Thermal magnetization of the spin-½ transverse-field Ising ferromagnet on the comb at T = 3

The infinite comb has sites A and B in each cell (x). The bonds are A–A(1), A–B and their translates, where a bare letter means cell 0. Each site has Pauli matrices X, Y, Z, and H is the sum of −XᵢXⱼ over bonds and −Zᵢ over sites. Bound ⟨Z₁⟩, where spin 1 is on A, in any equilibrium state at temperature T = 3 that has all of H's symmetries.

Bounds are rounded outwards (lower ones down, upper ones up), unless marked "about". Gaps come from the printed numbers.

In equilibrium no local operator a can lower the free energy, which gives the energy–entropy balance ⟨a†[H,a]⟩/T ≥ ⟨a†a⟩ ln(⟨a†a⟩/⟨aa†⟩). The right side is convex, and so at least its tangent (1 + t)⟨a†a⟩ − c⟨aa†⟩ whenever c ≥ eᵗ.

Number the nearby sites 2 = A(1), 3 = A(−1), 4 = B, 5 = A(2), 6 = B(1). Then [H, X₁] = −2iY₁ and [H, Z₁] = 2iY₁X₂ + 2iY₁X₃ + 2iY₁X₄, and so on. Symmetry, with complex conjugation, reduces the averages needed below to m₁ = ⟨Z₁⟩, m₂ = ⟨X₁X₂⟩ and m₃ = ⟨X₁X₄⟩. Each inequality is scaled to whole numbers.

For a lower bound:
a = X₁X₂ has ⟨a†a⟩ = 1, ⟨aa†⟩ = 1 and ⟨a†[H,a]⟩ = 4m₁, and with t = 0, c = 1 gives m₁ ≥ 0.
So m₁ ≥ 0.

For an upper bound:
a = X₂ − iY₂ has ⟨a†a⟩ = 2 + 2m₁, ⟨aa†⟩ = 2 − 2m₁ and ⟨a†[H,a]⟩ = 4 + 4m₁ + 4m₂ + 2m₃, and with t = 3/2, c = 9/2 gives 8 − 19m₁ + 2m₂ + m₃ ≥ 0.
As no m exceeds 1 in size, m₁ ≤ 11/19, about 0.579.

Imposing this for every a on k connected sites, at 12 equally spaced t up to ±1.375, with stationarity and positive density matrices on k + 1 sites, is a semidefinite program. Gaps are relative to a 14-site cluster's uncertified 0.29.
k | shapes of k sites | unknown averages | m₁ ≥ | m₁ ≤ | gap | time
1 | 2 | 8 | 0.129 | 0.506 | 130% | 0.3 s
2 | 2 | 26 | 0.202 | 0.383 | 62% | 0.3 s
3 | 2 | 134 | 0.238 | 0.350 | 39% | 3 s

At k = 3, the range is [−0.838, 0.838] without the balance inequalities, [0.237, 0.530] with only the negative t, [0.194, 0.353] with only the positive t, and [0.231, 0.352] with four t up to ±1.125. Leaving out stationarity gives [0.219, 0.365]. At other temperatures, with the t spaced to suit, it is [0.077, 0.088] at T = 12, [0.143, 0.179] at T = 6, [0.322, 0.577] at T = 3/2 and [0.350, 0.727] at T = 3/4.